Choosing operators to bound an observable: one Si–H σ bond and one Si–Si σ bond of disilane with its Si1–Si2 bond stretched to 3.40 Å

Disilane (H₆Si₂, SMILES [SiH3][SiH3], with its heavy atoms numbered from the left), with its Si1–Si2 bond stretched from 2.31 to 3.40 Å. Bond lengths in Å: Si1–H5 1.47. We keep 4 electrons in 4 atom-centred combinations of RHF/6-31G orbitals, and freeze the other 30. They are 1 = sp(Si1→H5), 2 = s(H5), 3 = sp(Si1→Si2), 4 = sp(Si2→Si1).

Let a_p and b_p remove an up and a down electron from orbital p, and E_pq = a_p†a_q + b_p†b_q. Then H = Σ h_pq E_pq + ½ Σ (pq|rs) (E_pq E_rs − δ_qr E_ps) is defined by these rounded integrals, with h_pq = h_qp and (pq|rs) = (qp|rs) = (rs|pq). Any others are set to zero. That can drop small repulsion integrals. With that and the rounding, this H is only a model of the active space. Energies are in millihartree.
h11 = −1196, h22 = −1307, h33 = −1186, h44 = −909, h12 = −317, h13 = −112, h14 = −6, h23 = 11, h24 = −5, h34 = −87
(11|11) = 463, (11|22) = 383, (11|33) = 359, (11|44) = 177, (22|22) = 805, (22|33) = 261, (22|44) = 144, (33|33) = 414, (33|44) = 226, (44|44) = 414
(12|12) = 12, (13|13) = 40, (23|23) = 4, (34|34) = 6
(11|12) = 18, (11|13) = 21, (11|14) = 3, (11|23) = −4, (11|34) = −5, (22|12) = 14, (22|13) = 13, (22|14) = 6, (22|23) = −26, (22|24) = −7, (22|34) = −4, (33|12) = −4, (33|13) = 22, (33|14) = −2, (33|23) = 7, (33|34) = 7, (44|12) = −4, (44|13) = 9, (44|14) = −4, (44|23) = 5, (44|34) = 7
(12|13) = 3, (12|23) = −3, (13|14) = −3, (13|23) = −3

E₀ is the lowest energy of this finite-basis H for 4 electrons with total spin 0. ⟨H⟩ is linear in the moments γ_pq = ⟨E_pq⟩ and Γ(pq|rs) = ⟨E_pq E_rs⟩ − δ_qr γ_ps, the spin-free one- and two-electron reduced density matrices (RDMs). As H is real, we can take the state to be real, with γ_pq = γ_qp and Γ(pq|rs) = Γ(rs|pq) = Γ(qp|sr). Minimizing ⟨H⟩ over all values of the moments that meet a chosen set of necessary conditions is a semidefinite program, and gives a lower bound (the variational 2-RDM method, or bootstrap).

Our operators are the excitations E_pq, the triplet excitations M_pq = √6 b_p†a_q, the singlet pairs S_pq = b_q a_p + b_p a_q, the triplet pairs T_pq = √6 a_q a_p, the hole pairs S† and T†, and c_p = √2 a_p and c†. The square roots only clear fractions. Averaging a state over all directions of its spin leaves γ and Γ unchanged, so we always do so, for trial states too. Then γ and Γ determine the averages of our operators' products. Normal ordering gives
⟨E_pq†E_rs⟩ = δ_pr γ_qs + Γ(qp|rs)
⟨M_pq†M_rs⟩ = 3δ_pr γ_qs − Γ(qp|rs) − 2Γ(qs|rp)
⟨S_pq†S_rs⟩ = Γ(pr|qs) + Γ(ps|qr)

The N-representability conditions that we impose are:
- Sum rules, two for the number of electrons and one for the total spin: Σ γ_pp = 4, Σ_r Γ(pq|rr) = 3γ_pq and Σ_r Γ(pr|rq) = 0.
- Box bounds: 0 ≤ γ_pp ≤ 2, 0 ≤ Γ(pp|qq) ≤ 4, and any other γ is within ±1 and Γ within ±2.
- ⟨A†A⟩ ≥ 0 for each single operator A above.
- The square O†O has ⟨O†O⟩ ≥ 0 for every real combination O of the operators in a chosen basis, so that their moment matrix ⟨A†B⟩ is positive semidefinite. It has a block for each type of operator, and the constant 1 counts as type E. Complete blocks give the P (S, T), Q (S†, T†) and G (E, M) conditions.

This H is small enough to diagonalize, so we do that first. To make a trial state, we take the main kets of the exact lowest state, and optimize and round their amplitudes. This trial state, which we don't normalize, gives an upper bound. In its kets, pq creates the singlet pair a_p†b_q† + a_q†b_p†, and pp creates a_p†b_p†.
ψ = 200|12 34⟩ + 174|22 34⟩ + 149|11 34⟩ + 119|12 44⟩ + 116|12 33⟩ + 107|22 33⟩ + 100|22 44⟩ + 94|11 44⟩ + 83|11 33⟩ − 29|24 33⟩ − 20|11 24⟩ − 15|14 33⟩ + 15|23 44⟩ + 13|14 22⟩ − 9|11 23⟩ + 8|13 44⟩ + 5|13 24⟩ + 4|13 22⟩ − 4|33 44⟩
Its energy is U ≈ −3666.542, and its correlation energy, counted from the determinant of its most occupied natural orbitals, is 38. The orbitals hold 0.94, 1.06, 1.00 and 1.01 electrons, each rounded separately. By the gap we mean U minus the lower bound, and by a gain or loss a rise or fall of the lower bound. We also solve with complete blocks beforehand, and use that bound and E₀ to judge our progress and decide when to stop.

We want to bound X = γ11 in the lowest state with this number and spin. It is the number of electrons in orbital 1, and is 0.936 in ψ. That lowest state has ⟨H⟩ ≤ U, so we add that to the conditions, and find the least and the greatest X that they allow. We start from an empty basis, and add 19 operators by a greedy search for the energy's bound. That gives this basis:
Complete blocks: S†, T
Block S: S12, S22, S33

We first find the interval that complete blocks allow, so that we can stop if ours gets nearly as narrow. At each step we look for single operators or groups of up to three that would rule out the solution at either end, and shortlist them by cheap estimates that use ψ. We try each candidate by solving for both ends again, and keep the one that narrows the interval most per operator. Those that we show or work through are picked afterwards: the winner, the best for each end and for the energy, and a sample that favours the better ones. We give each with the lowest eigenvalue that its block would have at each end's solution, and with what it would gain for the energy's own lower bound. The ends are rounded outwards, and their rises and falls follow from the rounded ends. Choices are made before rounding, and ties or very near ties are broken arbitrarily. Gains, losses and computed bounds follow from the rounded gaps, so a very small gain or loss shows as zero. Moments, matrix entries, weights and other diagnostics are each rounded from unrounded values, so they can disagree in the last digits, or show as zero when small. Numbers are computed in floating point unless they are called proved. Proved bounds are also rounded outwards, and the proof rounds U up. By the minimizer we mean the optimal moments, taken near their analytic centre if they aren't unique.

Step 1. Now 0.567 ≤ X ≤ 1.245, and the gap is 54.1. We try 13 candidates, and show 7.
The solution with the least X has Γ(13|14) = 0.38 (0.00 in ψ; coefficient −6 in ⟨H⟩, counting every term with this moment), Γ(44|44) = 0 (0.27 in ψ), Γ(14|14) = −0.17 (0.00 in ψ; coefficient 0 in ⟨H⟩), Γ(11|11) = 0, Γ(33|44) = 0.76, Γ(34|43) = 0.55 and Γ(34|44) = 0.55. For O = S44 + 0.8 S11 − 0.7 S34,
⟨O†O⟩ = 2Γ(44|44) + 1.28Γ(11|11) + 0.49[Γ(33|44) + Γ(34|43)] + 3.2Γ(14|14) − 2.8Γ(34|44) − 2.24Γ(13|14) = 0.00 + 0.00 + 0.64 − 0.54 − 1.54 − 0.85 = −2.29, against 0.44 in ψ.
add | eigenvalue at the least X | at the greatest | rise of the least X | fall of the greatest | gain for the energy
M32, M33, M34 | −0.64 | −0.75 | 0.053 | 0.043 | 3.7
M41, M42 | −0.81 | −0.67 | 0.074 | 0.031 | 19.2
S11 | −0.41 | −0.059 | 0.045 | 0.000 | 5.9
S11, S34, S44 | −1.2 | −0.65 | 0.168 | 0.089 | 35.0
S14 | −0.0027 | −0.044 | 0.000 | 0.001 | 0.1
S24 | −0.0051 | −0.090 | 0.000 | 0.002 | 0.1
S34, S44 | −0.70 | −0.62 | 0.113 | 0.058 | 28.7
We keep S11, S34 and S44.

Step 2. Now 0.735 ≤ X ≤ 1.156, and the gap is 19.12. We try 11 candidates, and show 4.
The solution with the greatest X has Γ(12|32) = −0.23 (0.01 in ψ; coefficient −6 in ⟨H⟩), Γ(22|22) = 0.23 (0.46 in ψ), Γ(12|31) = 0.32 (0.08 in ψ; coefficient 6 in ⟨H⟩), Γ(11|22) = 0.63, Γ(11|23) = 0.14, Γ(11|33) = 0.86, Γ(12|21) = 0.61, Γ(12|22) = 0.38 and Γ(13|31) = −0.41. For O = S22 + 0.9 S13 − 0.7 S12,
⟨O†O⟩ = 2Γ(22|22) + 0.81[Γ(11|33) + Γ(13|31)] + 0.49[Γ(11|22) + Γ(12|21)] + 3.6Γ(12|32) − 2.8Γ(12|22) − 1.26[Γ(11|23) + Γ(12|31)] = 0.46 + 0.36 + 0.61 − 0.83 − 1.06 − 0.58 = −1.04, against 0.37 in ψ.
add | at the least | at the greatest | rise | fall | energy
M21, M22 | −0.10 | 0.012 | 0.010 | 0.000 | 0.07
S13 | −0.35 | −0.62 | 0.015 | 0.044 | 4.77
S13, S23 | −0.73 | −1.4 | 0.044 | 0.062 | 7.34
S23 | −0.31 | −0.91 | 0.016 | 0.033 | 2.64
We keep S13, which takes a singlet pair from sp(Si1→H5) and sp(Si1→Si2).

Step 3. Now 0.750 ≤ X ≤ 1.112, and the gap is 14.35. We try 11 candidates, and show 7.
The solution with the greatest X has Γ(11|12) = 0.55 (0.45 in ψ; coefficient 36 in ⟨H⟩), Γ(12|13) = 0.15 (0.06 in ψ; coefficient 6 in ⟨H⟩), Γ(13|22) = −0.06 (0.10 in ψ; coefficient 26 in ⟨H⟩), Γ(11|11) = 0.48, Γ(11|22) = 0.64, Γ(12|21) = 0.63, Γ(12|23) = −0.17, Γ(22|33) = 1.10 and Γ(23|32) = −0.60. For O = S11 − 0.9 S12 − 0.7 S23,
⟨O†O⟩ = 2Γ(11|11) + 0.81[Γ(11|22) + Γ(12|21)] + 0.49[Γ(22|33) + Γ(23|32)] − 3.6Γ(11|12) − 2.8Γ(12|13) + 1.26[Γ(12|23) + Γ(13|22)] = 0.96 + 1.03 + 0.25 − 1.98 − 0.42 − 0.29 = −0.45, against 0.23 in ψ.
add | at the least | at the greatest | rise | fall | energy
E11, E12, E44 | −0.0014 | −0.10 | 0.000 | 0.016 | 1.20
E31, E32, E44 | −0.065 | −0.056 | 0.017 | 0.014 | 1.84
M21, M22 | −0.13 | −0.014 | 0.024 | 0.001 | 1.09
M33, M34 | −0.12 | −0.0053 | 0.012 | 0.000 | 0.63
S14, S24 | −0.31 | −0.51 | 0.020 | 0.017 | 2.34
S23 | −0.33 | −0.35 | 0.029 | 0.018 | 2.57
S24 | −0.046 | −0.27 | 0.007 | 0.011 | 0.70
We keep S23, which takes a singlet pair from s(H5) and sp(Si1→Si2).

Step 4. Now 0.779 ≤ X ≤ 1.094, and the gap is 11.78. We try 9 candidates.
The solution with the least X has Γ(22|33) = 1.43 (1.07 in ψ). For A = E22, B = E21 and C = E33,
⟨A†A⟩ = γ22 + Γ(22|22) = 1.81
⟨A†B⟩ = γ12 + Γ(12|22) = 1.54, ⟨B†B⟩ = γ11 + Γ(12|21) = 1.38
⟨A†C⟩ = Γ(22|33) = 1.43, ⟨B†C⟩ = Γ(12|33) = 0.90, ⟨C†C⟩ = γ33 + Γ(33|33) = 1.30
So O = A − 0.7B − 0.6C has ⟨O†O⟩ = −0.16, against 0.16 in ψ.
add | at the least | at the greatest | rise | fall | energy
E11, E12, E44 | −0.028 | −0.077 | 0.009 | 0.020 | 2.34
E21, E22, E33 | −0.087 | −0.060 | 0.026 | 0.020 | 3.46
E41, E42 | −0.012 | −0.0090 | 0.004 | 0.002 | 0.43
M11, M12 | −0.027 | −0.030 | 0.005 | 0.006 | 0.84
M14, M34, M44 | −0.036 | −0.037 | 0.008 | 0.008 | 1.15
M31, M33, M44 | −0.028 | −0.025 | 0.006 | 0.004 | 0.83
M33, M41, M44 | −0.027 | −0.026 | 0.005 | 0.005 | 0.81
S14 | −0.0053 | −0.0028 | 0.001 | 0.000 | 0.03
S24 | −0.013 | −0.014 | 0.002 | 0.002 | 0.27
We keep E21, E22 and E33.

Step 5. Now 0.805 ≤ X ≤ 1.074, and the gap is 8.32. We try 20 candidates, and show 9.
The solution with the greatest X has Γ(22|22) = 0.29 (0.46 in ψ) and γ22 = 0.93 (1.06 in ψ). For A = E22, B = E33, C = E21 and D = E34,
⟨A†A⟩ = γ22 + Γ(22|22) = 1.218
⟨A†B⟩ = Γ(22|33) = 1.028, ⟨B†B⟩ = γ33 + Γ(33|33) = 1.244
⟨A†C⟩ = γ12 + Γ(12|22) = 1.393, ⟨B†C⟩ = Γ(12|33) = 0.971, ⟨C†C⟩ = γ11 + Γ(12|21) = 1.705
⟨A†D⟩ = Γ(22|34) = 0.858, ⟨B†D⟩ = γ34 + Γ(33|34) = 1.318, ⟨C†D⟩ = Γ(12|34) = 0.808, ⟨D†D⟩ = γ44 + Γ(34|43) = 1.75
So O = A − 0.7B − 0.6C + 0.3D has ⟨O†O⟩ = −0.026, against 0.081 in ψ.
add | at the least | at the greatest | rise | fall | energy
E11, E12 | −0.037 | −0.067 | 0.039 | 0.046 | 4.48
E11, E12, E43 | −0.064 | −0.094 | 0.044 | 0.049 | 4.82
E12 | −0.00082 | −0.014 | 0.001 | 0.005 | 0.29
E14 | −0.00063 | −0.000022 | 0.001 | 0.000 | 0.01
E23 | −0.0018 | −0.0017 | 0.001 | 0.001 | 0.08
E34 | −0.0080 | −0.016 | 0.003 | 0.005 | 0.46
E34, E43, E44 | −0.060 | −0.081 | 0.027 | 0.035 | 3.43
E44 | −0.00027 | −0.0014 | 0.001 | 0.000 | 0.01
S24 | −0.031 | −0.020 | 0.004 | 0.003 | 0.37
We keep E11 and E12.

Step 6. Now 0.844 ≤ X ≤ 1.028, and the gap is 3.84. We try 21 candidates, and show 7.
The solution with the least X has γ44 = 0.998 (1.006 in ψ) and Γ(13|42) = −0.35 (−0.43 in ψ; coefficient 0 in ⟨H⟩). For A = M34, B = M44 and C = M12,
⟨A†A⟩ = 3γ44 − 2Γ(33|44) − Γ(34|43) = 0.759
⟨A†B⟩ = −3Γ(34|44) = −1.309, ⟨B†B⟩ = 3γ44 − 3Γ(44|44) = 2.22
⟨A†C⟩ = −Γ(12|43) − 2Γ(13|42) = −0.15, ⟨B†C⟩ = −Γ(12|44) − 2Γ(14|42) = −0.04, ⟨C†C⟩ = 3γ22 − 2Γ(11|22) − Γ(12|21) = 1.66
So O = A + 0.6B + 0.1C has ⟨O†O⟩ = −0.031, against 0.025 in ψ.
add | at the least | at the greatest | rise | fall | energy
E14 | −0.0068 | −0.0063 | 0.005 | 0.005 | 0.42
E24 | −0.0055 | −0.0042 | 0.003 | 0.004 | 0.29
E42 | −0.00037 | −0.00033 | 0.000 | 0.001 | 0.06
E43 | −0.033 | −0.024 | 0.005 | 0.003 | 0.34
E44 | −0.0012 | −0.0012 | 0.003 | 0.004 | 0.29
M11, M12 | −0.014 | −0.013 | 0.002 | 0.003 | 0.21
M12, M34, M44 | −0.024 | −0.015 | 0.004 | 0.002 | 0.29
We keep E14, which moves an electron from sp(Si2→Si1) to sp(Si1→H5).

Step 7. Now 0.849 ≤ X ≤ 1.023, and the gap is 3.42. We try 18 candidates, and show 7.
The solution with the least X has γ44 = 0.999 (1.006 in ψ) and Γ(33|44) = 0.754 (0.746 in ψ). For A = M34, B = M44 and C = M14,
⟨A†A⟩ = 3γ44 − 2Γ(33|44) − Γ(34|43) = 0.764
⟨A†B⟩ = −3Γ(34|44) = −1.312, ⟨B†B⟩ = 3γ44 − 3Γ(44|44) = 2.218
⟨A†C⟩ = −2Γ(13|44) − Γ(14|43) = −0.14, ⟨B†C⟩ = −3Γ(14|44) = −0.03, ⟨C†C⟩ = 3γ44 − 2Γ(11|44) − Γ(14|41) = 1.66
So O = A + 0.6B + 0.1C has ⟨O†O⟩ = −0.027, against 0.0026 in ψ.
add | at the least | at the greatest | rise | fall | energy
E34 | −0.00030 | −0.014 | 0.000 | 0.001 | 0.01
E43 | −0.032 | −0.015 | 0.003 | 0.002 | 0.20
E44 | −0.0011 | −0.0010 | 0.003 | 0.003 | 0.23
M11, M12, M43 | −0.036 | −0.034 | 0.005 | 0.005 | 0.41
M11, M21, M43 | −0.039 | −0.024 | 0.007 | 0.005 | 0.47
M14, M34, M44 | −0.020 | −0.018 | 0.004 | 0.004 | 0.31
S24 | −0.0060 | −0.012 | 0.001 | 0.002 | 0.11
We keep E44, which counts the electrons in sp(Si2→Si1).

Step 8. Now 0.852 ≤ X ≤ 1.020, and the gap is 3.19. We try 18 candidates, and show 7.
The solution with the greatest X has γ22 = 0.98 (1.06 in ψ) and Γ(22|22) = 0.37 (0.46 in ψ). For A = E44, B = E22, C = E12 and D = E34,
⟨A†A⟩ = γ44 + Γ(44|44) = 1.2839
⟨A†B⟩ = Γ(22|44) = 0.9753, ⟨B†B⟩ = γ22 + Γ(22|22) = 1.3461
⟨A†C⟩ = Γ(12|44) = 0.9921, ⟨B†C⟩ = Γ(12|22) = 0.4718, ⟨C†C⟩ = γ22 + Γ(12|21) = 1.582
⟨A†D⟩ = Γ(34|44) = 0.4473, ⟨B†D⟩ = Γ(22|34) = 0.9187, ⟨C†D⟩ = Γ(12|43) = 0.9257, ⟨D†D⟩ = γ44 + Γ(34|43) = 1.741
So O = A − 0.9B − 0.7C + 0.6D has ⟨O†O⟩ = −0.0069, against 0.12 in ψ.
add | at the least | at the greatest | rise | fall | energy
E13 | −0.012 | −0.027 | 0.000 | 0.001 | 0.05
E34 | −0.0017 | −0.023 | 0.000 | 0.001 | 0.03
E43 | −0.040 | −0.016 | 0.003 | 0.002 | 0.17
M11, M21, M43 | −0.040 | −0.024 | 0.007 | 0.005 | 0.43
M21, M33, M43 | −0.021 | −0.012 | 0.002 | 0.002 | 0.19
S14 | −0.0092 | −0.012 | 0.001 | 0.002 | 0.12
S24 | −0.0045 | −0.0081 | 0.000 | 0.001 | 0.08
We keep E43, which moves an electron from sp(Si1→Si2) to sp(Si2→Si1).

Step 9. Now 0.855 ≤ X ≤ 1.018, and the gap is 3.02. We try 16 candidates, and show 7.
The solution with the greatest X has Γ(13|31) = −0.58 (−0.47 in ψ; coefficient 40 in ⟨H⟩). For A = E13, B = E14 and C = E11,
⟨A†A⟩ = γ33 + Γ(13|31) = 0.4084
⟨A†B⟩ = γ34 + Γ(13|41) = 0.4806, ⟨B†B⟩ = γ44 + Γ(14|41) = 0.5762
⟨A†C⟩ = γ13 + Γ(11|13) = 0.137, ⟨B†C⟩ = γ14 + Γ(11|14) = 0.013, ⟨C†C⟩ = γ11 + Γ(11|11) = 1.43
So O = A − 0.8B − 0.09C has ⟨O†O⟩ = −0.0030, against 0.12 in ψ.
add | at the least | at the greatest | rise | fall | energy
E13 | −0.00038 | −0.010 | 0.000 | 0.000 | 0.01
E31 | −0.00015 | −0.000055 | 0.000 | 0.000 | 0.02
E34 | −0.017 | −0.040 | 0.001 | 0.001 | 0.10
E41 | −0.000018 | −0.000076 | 0.000 | 0.000 | 0.01
M13, M21, M22 | −0.0063 | −0.0062 | 0.001 | 0.001 | 0.11
S14, S24 | −0.034 | −0.041 | 0.003 | 0.002 | 0.19
S24 | −0.0036 | −0.0091 | 0.001 | 0.001 | 0.07
We keep E34, which moves an electron from sp(Si2→Si1) to sp(Si1→Si2).

Step 10. Now 0.856 ≤ X ≤ 1.017, and the gap is 2.920. We try 14 candidates, and show 8.
The solution with the least X has Γ(11|11) = 0.27 (0.34 in ψ) and Γ(24|42) = −0.64 (−0.53 in ψ; coefficient 0 in ⟨H⟩). For A = S11, B = S24, C = S12 and D = S14,
⟨A†A⟩ = 2Γ(11|11) = 0.538
⟨A†B⟩ = 2Γ(12|14) = 0.008, ⟨B†B⟩ = Γ(22|44) + Γ(24|42) = 0.484
⟨A†C⟩ = 2Γ(11|12) = 0.788, ⟨B†C⟩ = Γ(12|24) + Γ(14|22) = −0.095, ⟨C†C⟩ = Γ(11|22) + Γ(12|21) = 1.178
⟨A†D⟩ = 2Γ(11|14) = 0.022, ⟨B†D⟩ = Γ(12|44) + Γ(14|42) = 0.495, ⟨C†D⟩ = Γ(11|24) + Γ(12|41) = −0.038, ⟨D†D⟩ = Γ(11|44) + Γ(14|41) = 0.521
So O = A − 0.9B − 0.7C + 0.7D has ⟨O†O⟩ = −0.030, against 0.046 in ψ.
add | at the least | at the greatest | rise | fall | energy
E24 | −0.0018 | −0.0021 | 0.000 | 0.001 | 0.023
E31 | −0.00026 | −0.000045 | 0.000 | 0.001 | 0.006
E41 | −0.000054 | −0.000018 | 0.000 | 0.001 | 0.003
M11, M21, M43 | −0.025 | −0.025 | 0.003 | 0.003 | 0.235
M12, M34, M44 | −0.012 | −0.015 | 0.001 | 0.002 | 0.103
M21, M22, M43 | −0.025 | −0.021 | 0.003 | 0.002 | 0.189
S14 | −0.0047 | −0.0031 | 0.001 | 0.001 | 0.051
S14, S24 | −0.018 | −0.015 | 0.002 | 0.003 | 0.155
We keep S14 and S24.

Step 11. Now 0.858 ≤ X ≤ 1.014, and the gap is 2.765. We try 13 candidates, and show 8.
The solution with the least X has γ11 = 0.86 (0.94 in ψ). For A = M21, B = M11 and C = M43,
⟨A†A⟩ = 3γ11 − 2Γ(11|22) − Γ(12|21) = 0.803
⟨A†B⟩ = −3Γ(11|12) = −1.187, ⟨B†B⟩ = 3γ11 − 3Γ(11|11) = 1.764
⟨A†C⟩ = −Γ(12|43) − 2Γ(13|42) = −0.17, ⟨B†C⟩ = −Γ(11|34) − 2Γ(13|41) = −0.01, ⟨C†C⟩ = 3γ33 − 2Γ(33|44) − Γ(34|43) = 0.80
So O = A + 0.7B + 0.2C has ⟨O†O⟩ = −0.033, against 0.043 in ψ.
add | at the least | at the greatest | rise | fall | energy
E13 | −0.00013 | −0.00020 | 0.000 | 0.000 | 0.007
E13, E23 | −0.0034 | −0.0033 | 0.001 | 0.001 | 0.081
E13, E23, E24 | −0.018 | −0.021 | 0.003 | 0.003 | 0.205
E24 | −0.000071 | −0.00010 | 0.000 | 0.000 | 0.000
E24, E31, E32 | −0.0042 | −0.0049 | 0.003 | 0.003 | 0.218
E31 | −0.00037 | −0.00011 | 0.001 | 0.000 | 0.026
E41 | −0.00014 | −0.00010 | 0.000 | 0.000 | 0.016
M11, M21, M43 | −0.023 | −0.023 | 0.004 | 0.003 | 0.287
We keep M11, M21 and M43.

Step 12. Now 0.8627 ≤ X ≤ 1.0101, and the gap is 2.478. We try 20 candidates, and show 9.
The solution with the least X has γ11 = 0.86 (0.94 in ψ). For A = M21, B = M11 and C = M34,
⟨A†A⟩ = 3γ11 − 2Γ(11|22) − Γ(12|21) = 0.8259
⟨A†B⟩ = −3Γ(11|12) = −1.1956, ⟨B†B⟩ = 3γ11 − 3Γ(11|11) = 1.757
⟨A†C⟩ = −Γ(12|34) − 2Γ(14|32) = 0.122, ⟨B†C⟩ = −Γ(11|34) − 2Γ(13|41) = 0.001, ⟨C†C⟩ = 3γ44 − 2Γ(33|44) − Γ(34|43) = 0.79
So O = A + 0.7B − 0.16C has ⟨O†O⟩ = −0.0061, against 0.030 in ψ.
add | at the least | at the greatest | rise | fall | energy
E13 | −0.00050 | −0.0010 | 0.0002 | 0.0005 | 0.018
E24 | −0.0033 | −0.0059 | 0.0007 | 0.0010 | 0.056
M12 | −0.012 | −0.016 | 0.0050 | 0.0062 | 0.367
M12, M33, M34 | −0.038 | −0.045 | 0.0062 | 0.0080 | 0.458
M13 | −0.0024 | −0.0031 | 0.0010 | 0.0013 | 0.080
M22 | −0.0037 | −0.0020 | 0.0012 | 0.0005 | 0.054
M23 | −0.0020 | −0.0028 | 0.0007 | 0.0011 | 0.063
M31 | −0.0068 | −0.0063 | 0.0029 | 0.0027 | 0.189
M34 | −0.0094 | −0.0083 | 0.0002 | 0.0002 | 0.017
We keep M12, which moves an electron from s(H5) to sp(Si1→H5) and flips its spin.

Step 13. Now 0.8677 ≤ X ≤ 1.0039, and the gap is 2.111. We try 21 candidates, and show 6.
add | at the least | at the greatest | rise | fall | energy
E23, E24 | −0.0063 | −0.013 | 0.0013 | 0.0020 | 0.098
E31 | −0.00038 | −0.00062 | 0.0001 | 0.0003 | 0.009
M24, M31, M34 | −0.034 | −0.040 | 0.0011 | 0.0011 | 0.069
M31, M34 | −0.027 | −0.032 | 0.0010 | 0.0009 | 0.060
M33 | −0.014 | −0.020 | 0.0011 | 0.0017 | 0.089
M44 | −0.011 | −0.017 | 0.0019 | 0.0025 | 0.133
We keep M44, which flips the spin in sp(Si2→Si1).

Step 14. Now 0.8696 ≤ X ≤ 1.0014, and the gap is 1.978. We try 22 candidates, and show 7.
add | at the least | at the greatest | rise | fall | energy
E13, E31 | −0.0027 | −0.0032 | 0.0019 | 0.0025 | 0.136
E31, E32, E41 | −0.0054 | −0.0066 | 0.0021 | 0.0023 | 0.132
M13 | −0.000071 | −0.0032 | 0.0000 | 0.0000 | 0.001
M22 | −0.0076 | −0.0078 | 0.0013 | 0.0010 | 0.073
M24, M34, M42 | −0.036 | −0.037 | 0.0007 | 0.0007 | 0.042
M32 | −0.018 | −0.019 | 0.0004 | 0.0004 | 0.027
M42 | −0.020 | −0.021 | 0.0005 | 0.0005 | 0.033
We keep M22, which flips the spin in s(H5).

We have added 22 operators. We stop here to keep the program small. A greedy search for the energy's bound, in which we allow larger groups, would have added the constant, E11, E12, E14, E21, E22, E24, E33, E43, M12, M13, M21, M22, M33, M43, M44, S11, S13, S23, S24, S34 and S44 instead.
basis | least X | greatest X | energy's gap
chosen for X | 0.870 | 1.001 | 1.905
chosen for the energy | 0.872 | 0.998 | 1.767
complete | 0.898 | 0.972 | 0.606

For a proof, we bound H + fX from below with our basis, where 1/|f| is about the multiplier of the energy condition at each end. The certificates, rounded to rational numbers and verified in exact arithmetic, prove that in every state with this number and spin:
⟨H⟩ + 59X ≥ −3615.16, so ⟨H⟩ ≤ −3666.54 gives X ≥ 0.870.
⟨H⟩ − 59X ≥ −3725.57, so ⟨H⟩ ≤ −3666.54 gives X ≤ 1.001.
So we have proved 0.870 ≤ X ≤ 1.001 in the lowest state of this H with this number and spin. The exact state from our earlier diagonalization has X ≈ 0.934.